25 free fermions in a polyomino of 16 squares

· · · · · · A ·
· · B C D E F G
· · H I J K L ·
M N O P · · · ·

A to P are unit squares. Spinless fermions fill the lowest 25 levels λₙ of the continuum −∇² in their union, which has hard walls. Bound each level and the total energy. Which level is sin πx sin πy?

Bounds are rounded outwards (lower ones down, upper ones up). Gaps and percentages come from the printed bounds.

With area 16, the Li–Yau bound on the sum is 2π×25²/16 ≥ 245.4. Cutting the region into rectangles, and freeing each side that isn't entirely wall, lowers every level. A rectangle's levels are π² times the sum of (half-waves/length)² along x and y:

piece | size | hard on | levels/π²
A | 1×1 | left, right, top | 1 + (1/2)² = 5/4; too high: 1 + (3/2)² = 13/4
BCHI | 2×2 | left, top | (1/4)² + (1/4)² = 1/8; (1/4)² + (3/4)² = 5/8; (3/4)² + (1/4)² = 5/8; (3/4)² + (3/4)² = 9/8; (1/4)² + (5/4)² = 13/8; (5/4)² + (1/4)² = 13/8; (3/4)² + (5/4)² = 17/8; (5/4)² + (3/4)² = 17/8; too high: (1/4)² + (7/4)² = 25/8
DEJK | 2×2 | bottom, top | 0 + (1/2)² = 1/4; (1/2)² + (1/2)² = 1/2; 0 + 1 = 1; (1/2)² + 1 = 5/4; 1 + (1/2)² = 5/4; 1 + 1 = 2; too high: 0 + (3/2)² = 9/4
FL | 1×2 | bottom | 0 + (1/4)² = 1/16; 0 + (3/4)² = 9/16; 1 + (1/4)² = 17/16; 0 + (5/4)² = 25/16; 1 + (3/4)² = 25/16; too high: 1 + (5/4)² = 41/16
G | 1×1 | right, bottom, top | (1/2)² + 1 = 5/4; too high: (3/2)² + 1 = 13/4
MN | 2×1 | left, bottom, top | (1/4)² + 1 = 17/16; (3/4)² + 1 = 25/16; too high: (5/4)² + 1 = 41/16
OP | 2×1 | right, bottom | (1/4)² + (1/2)² = 5/16; (3/4)² + (1/2)² = 13/16; (5/4)² + (1/2)² = 29/16; too high: (1/4)² + (3/2)² = 37/16

Hard partitions raise every level:

piece | size | levels/π²
A, G | 1×1 | 1 + 1 = 2; too high: 1 + 2² = 5
BCDEFHIJKL | 5×2 | (1/5)² + (1/2)² = 29/100; (2/5)² + (1/2)² = 41/100; (3/5)² + (1/2)² = 61/100; (4/5)² + (1/2)² = 89/100; (1/5)² + 1 = 26/25; (2/5)² + 1 = 29/25; 1 + (1/2)² = 5/4; (3/5)² + 1 = 34/25; (4/5)² + 1 = 41/25; (6/5)² + (1/2)² = 169/100; 1 + 1 = 2; (7/5)² + (1/2)² = 221/100; (1/5)² + (3/2)² = 229/100; (2/5)² + (3/2)² = 241/100; (6/5)² + 1 = 61/25; (3/5)² + (3/2)² = 261/100; (8/5)² + (1/2)² = 281/100; (4/5)² + (3/2)² = 289/100; too high: (7/5)² + 1 = 74/25
MNOP | 4×1 | (1/4)² + 1 = 17/16; (1/2)² + 1 = 5/4; (3/4)² + 1 = 25/16; 1 + 1 = 2; (5/4)² + 1 = 41/16; too high: (3/2)² + 1 = 13/4

Crouzeix–Raviart levels μₙ on triangles of diameter at most h give 1/λₙ ≤ 1/μₙ + (0.1893h)² (Liu). This proves λ₃₂ ≥ 33.3, which lets the Lehmann–Goerisch method turn 31 piecewise polynomial Ritz functions into lower bounds. Level by level, there are four lower bounds and two upper ones:

n | ≥ cut | ≥ enclosing 8×4 box | ≥ Liu | ≥ Lehmann | ≤ Ritz | ≤ partitioned
1 | 0.61 | 0.77 | 2.43 | 2.4467 | 2.4468 | 2.87
2 | 1.23 | 1.23 | 3.36 | 3.3852 | 3.3853 | 4.05
3 | 2.46 | 2.00 | 4.94 | 4.9869 | 4.9870 | 6.03
4 | 3.08 | 2.62 | 6.31 | 6.3785 | 6.3786 | 8.79
5 | 4.93 | 3.08 | 7.70 | 7.8013 | 7.8015 | 10.27
6 | 5.55 | 3.08 | 9.09 | 9.2193 | 9.2194 | 10.49
7 | 6.16 | 3.85 | 9.99 | 10.1202 | 10.1203 | 11.45
8 | 6.16 | 4.47 | 10.75 | 10.8673 | 10.8675 | 12.34
9 | 8.01 | 4.93 | 11.53 | 11.6646 | 11.6648 | 12.34
10 | 9.86 | 5.70 | 12.17 | 12.3183 | 12.3185 | 13.43
11 | 10.48 | 6.16 | 12.93 | 13.1242 | 13.1243 | 15.43
12 | 10.48 | 6.16 | 13.69 | 13.9001 | 13.9003 | 16.19
13 | 11.10 | 6.32 | 14.41 | 14.6579 | 14.6581 | 16.68
14 | 12.33 | 6.93 | 15.62 | 15.8674 | 15.8675 | 19.74
15 | 12.33 | 8.01 | 16.72 | 16.9832 | 16.9835 | 19.74
16 | 12.33 | 8.01 | 17.49 | 17.8004 | 17.8006 | 19.74
17 | 12.33 | 8.17 | 19.23 | 19.5490 | 19.5499 | 19.74
18 | 15.42 | 9.40 | 19.35 | 19.7392 | 19.7393 | 21.82
19 | 15.42 | 10.02 | 20.61 | 21.0147 | 21.0156 | 22.61
20 | 15.42 | 10.02 | 21.86 | 22.3175 | 22.3190 | 23.79
21 | 16.03 | 10.48 | 22.10 | 22.5770 | 22.5781 | 24.09
22 | 16.03 | 10.48 | 22.61 | 23.1113 | 23.1128 | 25.30
23 | 17.88 | 11.10 | 23.76 | 24.3104 | 24.3127 | 25.76
24 | 19.73 | 11.25 | 24.75 | 25.3538 | 25.3563 | 27.74
25 | 20.97 | 12.33 | 25.59 | 26.2542 | 26.2583 | 28.53

Below, bracketing sums the cut and partitioned columns, and the finer Liu row and the last row sum theirs. The other rows are separate runs. Rows with a polynomial degree use Lehmann–Goerisch and Ritz, on meshes that are plain or graded towards the re-entrant corners. Liu's totals are compared with the last upper bound.

method | size | total ≥ | total ≤ | gap/upper | time
bracketing | 7 and 4 pieces | 266 | 419 | 37% | –
Liu, h = 0.50 | 360 edges | 294.5 | – | 22% | 90 ms
Liu, h = 0.13 | 6048 edges | 368.9 | – | 1.8% | 1.1 s
degree 2 | 105 functions | no bound, as Ritz value 31 is 39.59 | 419.1 | – | 10 ms
degree 3 | 253 functions | 345 | 379 | 9.0% | 40 ms
degree 3, graded | 763 functions | 363 | 378 | 4.0% | 90 ms
degree 5, graded | 3641 functions | 375.748 | 375.766 | 0.0048% | 0.5 s

The function sin πx sin πy vanishes on every grid line, so 2π² = 19.739… is an exact level. Only the enclosure of λ₁₈ contains it, so it is that level, and simple. It has 16 nodal domains, where Courant's theorem allows 18.